Casimir bounds for a Heisenberg magnet on an infinite decorated chain of five sites per cell

Site i has spin sᵢ and spin vector Sᵢ (ħ = 1). H is the sum of h over all shifts of the site numbers by multiples of 5. Enclose the ground-state energy per cell, e₀, for
  (a) h = 2S₁·S₂ + 2S₁·S₅ + S₂·S₈ + S₃·S₄ + 2S₃·S₅ + S₄·S₅, with spin 3/2 on sites 1 and 2; 1/2 on sites 3, 4 and 5
  (b) h = S₁·S₂ + 2S₁·S₅ + S₂·S₈ + 2S₃·S₄ + 3S₃·S₅ + S₄·S₅, with all spins 3/2
  (c) h = S₁·S₂ + S₁·S₅ + 2S₂·S₈ + 2S₃·S₄ + S₃·S₅ + S₄·S₅, with all spins 1/2

(a) Giving each term its own lowest eigenvalue, e₀ ≥ −57/4. Larger blocks can do better, and the addition of angular momenta solves some of them. Translates of a term count as the same term.

If the spins of two groups of sites add up to p ≥ q, the scalar product of their spin vectors is at least −q(p + 1). Allowing stars (a site with some of its neighbours), write h as the sum of the left sides in
  S₁·S₂ ≥ −(3/2)·(5/2) = −15/4
  S₁·(S₂ + S₅) ≥ −(3/2)·3 = −9/2
  S₈·(S₂ + S₉ + S₁₀) ≥ −(1/2)·(7/2) = −7/4
  S₅·(S₁ + S₃ + S₄) ≥ −7/4
The shared terms add up: 1 + 1 = 2 for S₁·S₂, S₁·S₅, S₃·S₅. So e₀ ≥ −47/4 = −11.75.

Over all pairs of a group with total spin S, Σ Sᵢ·Sⱼ = [S(S+1) − Σ sᵢ(sᵢ+1)]/2. Allowing fully connected groups, write h as the sum of the left sides in
  2S₁·(S₂ + S₅) ≥ −2·(3/2)·3 = −9
  S₈·(S₂ + S₁₀) ≥ −(1/2)·3 = −3/2
  S₃·S₄ + S₃·S₅ + S₄·S₅ ≥ (3/4 − 3·(3/4))/2 = −3/4
Here 1 + 1 = 2 for S₃·S₅. So e₀ ≥ −45/4 = −11.25.

For an upper bound, take the state, repeated every five sites, with
  S₂ + S₅ (spin 2) and S₁ + S₈ (spin 2) coupled to spin 0, with scalar product −6
  S₄ᶻ = 1/2
In a group of sites at its largest spin p, Sᵢ acts as sᵢ/p times the group's spin, and an inner bond gives sᵢsⱼ. A bond between separate factors of the state gives ⟨Sᵢᶻ⟩⟨Sⱼᶻ⟩. This gives ⟨h⟩ = 2·(−27/8) + 2·(−9/8) − 9/8 = −81/8 = −10.125.

Hence −11.25 ≤ e₀ ≤ −10.125, a gap of 11% of the trial energy's depth below the spectrum's mean (at 0).

(b) Term by term, e₀ ≥ −75/2.

Allowing stars, write h as the sum of the left sides in
  S₁·(S₂ + S₅) ≥ −(3/2)·4 = −6
  S₃·(S₄ + S₅) ≥ −6
  S₈·(S₂ + S₉ + S₁₀) ≥ −(3/2)·(11/2) = −33/4
  S₅·(S₁ + S₃ + S₄) ≥ −33/4
Here 1 + 1 = 2 for S₁·S₅, S₃·S₄; 1 + 1 + 1 = 3 for S₃·S₅. So e₀ ≥ −57/2 = −28.5.

Allowing fully connected groups, write h as the sum of the left sides in
  S₁·(S₂ + S₅) ≥ −6
  S₈·(S₂ + S₉ + S₁₀) ≥ −33/4
  S₅·(S₁ + S₃) ≥ −6
  S₃·S₄ + S₃·S₅ + S₄·S₅ ≥ (3/4 − 3·(15/4))/2 = −21/4
Here 1 + 1 = 2 for S₁·S₅, S₃·S₄; 1 + 1 + 1 = 3 for S₃·S₅. So e₀ ≥ −51/2 = −25.5.

For an upper bound, take the state, repeated every five sites, with
  S₅ and S₁ + S₃ (spin 3) coupled to spin 3/2 down, with scalar product −6 and ⟨S₁ᶻ⟩ = ⟨S₃ᶻ⟩ = −6/5, ⟨S₅ᶻ⟩ = 9/10
  S₂ᶻ = S₄ᶻ = 3/2
The moments follow from a rule: if spins p and q are coupled to total spin S with Sᶻ = S, the first has the mean z component [S(S+1) + p(p+1) − q(q+1)]/(2S + 2). This gives ⟨h⟩ = (−6/5)·(3/2) + 2·(−3) + (3/2)·(−6/5) + 2·(−6/5)·(3/2) + 3·(−3) + (3/2)·(9/10) = −20.85.

Hence −25.5 ≤ e₀ ≤ −20.85, a gap of 22% of the trial energy's depth below the spectrum's mean (at 0).

(c) Term by term, e₀ ≥ −6.

Allowing stars, write h as the sum of the left sides in
  (1/2)S₁·(S₂ + S₅) ≥ −(1/2)·(1/2)·2 = −1/2
  (1/2)S₂·(S₁ + S₈) ≥ −1/2
  (1/2)S₈·(S₂ + S₉) ≥ −1/2
  S₈·(S₂ + S₉ + S₁₀) ≥ −(1/2)·(5/2) = −5/4
  (1/2)S₄·(S₃ + S₅) ≥ −1/2
  (1/2)S₅·(S₁ + S₄) ≥ −1/2
Here 1/2 + 1/2 = 1 for S₁·S₂, S₁·S₅, S₄·S₅; 1/2 + 1/2 + 1 = 2 for S₂·S₈; 1/2 + 1 + 1/2 = 2 for S₃·S₄. So e₀ ≥ −15/4 = −3.75.

Allowing fully connected groups, write h as the sum of the left sides in
  (1/2)S₁·(S₂ + S₅) ≥ −1/2
  (1/2)S₂·(S₁ + S₈) ≥ −1/2
  (3/2)S₈·(S₂ + S₉) ≥ −(3/2)·(1/2)·2 = −3/2
  (1/2)S₅·(S₁ + S₃ + S₄) ≥ −(1/2)·(1/2)·(5/2) = −5/8
  (1/2)[S₃·S₄ + S₃·S₅ + S₄·S₅] ≥ (1/2)(3/4 − 3·(3/4))/2 = −3/8
Here 1/2 + 1/2 = 1 for S₁·S₂, S₁·S₅, S₃·S₅, S₄·S₅; 1/2 + 3/2 = 2 for S₂·S₈; 3/2 + 1/2 = 2 for S₃·S₄. So e₀ ≥ −7/2 = −3.5.

For an upper bound, take the state, repeated every five sites, with
  S₂ + S₉ (spin 1) and S₈ coupled to spin 1/2 up, with scalar product −1 and ⟨S₂ᶻ⟩ = ⟨S₉ᶻ⟩ = 1/3, ⟨S₈ᶻ⟩ = −1/6
  the singlet S₁·S₅ = −3/4
This gives ⟨h⟩ = −3/4 + 2·(−1/2) + 2·(−1/2) = −11/4 = −2.75.

Hence −3.5 ≤ e₀ ≤ −2.75, a gap of 27% of the trial energy's depth below the spectrum's mean (at 0).